Quantum bond vibrations in a C₂₀H₁₄ skeleton with one five-membered ring, one six-membered ring, one seven-membered ring and one eight-membered ring

In a Su–Schrieffer–Heeger model without Coulomb terms, 20 π electrons in all, each of spin ½, move on 20 carbon atoms, bonded along 1–2–3–4–5–1, 3–11–10–9–8–7–6–4, 9–16–15–14–13–12–10, 14–20–19–18–17–15. The one-electron matrix h has −t on each of the 23 bonds, and each t is the coordinate of its own untruncated oscillator, with the potential (t − 1)²/κ and the quantum ω. In units of an unstrained bond's hopping, κ = 0.8 and ω = 0.05. Enclose the ground energy E, counted from the free oscillators' zero-point energy.

Bounds are rounded outwards (lower ones down, upper ones up), and both terms of a bond's energy are rounded so as to lower it. The tables' gaps come from the printed numbers.

At t = 1, det(x + h) = (x − 1)(x¹⁹ + x¹⁸ − 22x¹⁷ − 22x¹⁶ + 199x¹⁵ + 197x¹⁴ − 960x¹³ − 930x¹² + 2681x¹¹ + 2507x¹⁰ − 4398x⁹ − 3902x⁸ + 4090x⁷ + 3364x⁶ − 1945x⁵ − 1435x⁴ + 366x³ + 232x² − 7x − 1). The occupied Hückel levels are −2.413, −2.245, −1.916, −1.638, −1.378, −1.286, −1.000, −0.851, −0.639, −0.079, which before rounding give −26.887. A Lewis structure that doubles 1–5, 2–3, 4–6, 7–8, 9–16, 10–11, 12–13, 14–20, 15–17, 18–19, at t = 1.8, gives E ≤ −10·2.8 = −28.

At any geometry the electrons' energy is at least −tr|X|, with X = h − μ, and tr|X| ≤ tr(A + XA⁻¹X)/2 for every matrix A > 0. That is quadratic in the t's, so H lies above a set of softened harmonic oscillators. For μ = 0 and a diagonal A, each atom adds −A/2. A bond gains −ct², with c the mean of 1/A on its two atoms, and its ground energy is −c/(1 − κc) + (ω/2)(√(1 − κc) − 1).
A = 2.3, as in McClelland's bound, gives E ≥ −20·1.15 − 23(0.6667 + 0.0049) = −38.4468. Better, take A = 2.2 on the 14 atoms with two bonds and 2.6 on the six atoms with three bonds:
eight bonds of type 2–2: c = 5/11, 1 − κc = 7/11, energy −0.7143 − 0.0051
twelve bonds of type 2–3: c = 60/143, 1 − κc = 95/143, energy −0.6316 − 0.0047
three bonds of type 3–3: c = 5/13, 1 − κc = 9/13, energy −0.5556 − 0.0042
So E ≥ −(14·2.2 + 6·2.6)/2 − 8·0.7194 − 12·0.6363 − 3·0.5598 = −38.2702.

From above, relaxing the bonds to t = 1 + κp, with p the bond order, moves the levels to −3.48, −3.26, −2.79, −2.48, −2.07, −1.89, −1.47, −1.33, −1.01, −0.36, at an elastic cost of 6.765. From the unrounded levels, that determinant gives E ≤ −33.518, and mixing in states with one phonon and one electron–hole pair gives E ≤ −33.562 (30 ms). The unrounded levels' HOMO–LUMO gap goes from 0.133 to 0.646. The tables give upper minus lower bound relative to the upper bound's gain over Hückel, here 6.675. The choice A = |X|, with μ at the Fermi level, makes the inequality exact at one geometry. At the relaxed one its diagonal is 1.98, 1.86, 2.22, 2.22, 1.89, 1.82, 1.98, 1.86, 2.24, 2.21, 1.82, 1.95, 1.92, 2.25, 2.28, 1.81, 1.97, 2.02, 2.01, 1.98. The first two rows are worked above, and the last bound is a separate certificate with a full matrix A.
A | E ≥ | gap
a number | −38.4468 | 73%
by number of bonds | −38.2702 | 71%
|X| with every t ≈ 1.47 | no bound: the oscillators are unstable | undefined
|X| at the relaxed geometry | no bound: the oscillators are unstable | undefined
optimized (0.1 s) | −33.760 | 3.0%

The optimized A leaves frequencies of 0.16 to 0.83 times ω. Against the determinant it loses 0.242, 4.5% of that in the potential's minimum and 95.5% in zero-point energy, while the phonon admixture gains 0.044. Uncertified:
bonds | Hückel p | relaxed t | mean t in the lower bound
1–2 | 0.57 | 1.38 | 1.43
1–5 | 0.72 | 1.64 | 1.59
2–3 | 0.66 | 1.60 | 1.54
3–4 | 0.43 | 1.29 | 1.31
3–11 | 0.47 | 1.33 | 1.37
4–5 | 0.50 | 1.34 | 1.39
4–6 | 0.63 | 1.59 | 1.53
6–7 | 0.57 | 1.37 | 1.42
7–8 | 0.72 | 1.65 | 1.60
8–9 | 0.47 | 1.31 | 1.34
9–10 | 0.40 | 1.28 | 1.29
9–16 | 0.71 | 1.63 | 1.59
10–11 | 0.70 | 1.63 | 1.58
10–12 | 0.46 | 1.31 | 1.33
12–13 | 0.80 | 1.69 | 1.66
13–14 | 0.44 | 1.29 | 1.32
14–15 | 0.53 | 1.45 | 1.44
14–20 | 0.62 | 1.51 | 1.49
15–16 | 0.46 | 1.32 | 1.35
15–17 | 0.61 | 1.50 | 1.48
17–18 | 0.66 | 1.54 | 1.55
18–19 | 0.65 | 1.52 | 1.51
19–20 | 0.66 | 1.53 | 1.54

one change | range of relaxed t | E ≥, relaxed A | E ≥, optimized A | E ≤ | gap
ω = 0.03 | as above | unstable | −33.667 | −33.545 | 1.8%
ω = 0.3 | as above | unstable | −34.775 | −33.746 | 15%
ω = 0.5 | as above | unstable | −35.479 | −33.866 | 23%
ω = 1 | as above | unstable | −37.049 | −34.102 | 41%
κ = 0.1 | 1.04 to 1.08 | −27.759 | −27.756 | −27.711 | 5.5%
κ = 0.2 | 1.08 to 1.16 | −28.622 | −28.616 | −28.538 | 4.7%
κ = 0.3 | 1.11 to 1.25 | −29.481 | −29.473 | −29.367 | 4.3%
κ = 1.2 | 1.38 to 2.06 | unstable | −37.240 | −36.992 | 2.5%
κ = 1.5 | 1.44 to 2.35 | unstable | −39.896 | −39.611 | 2.2%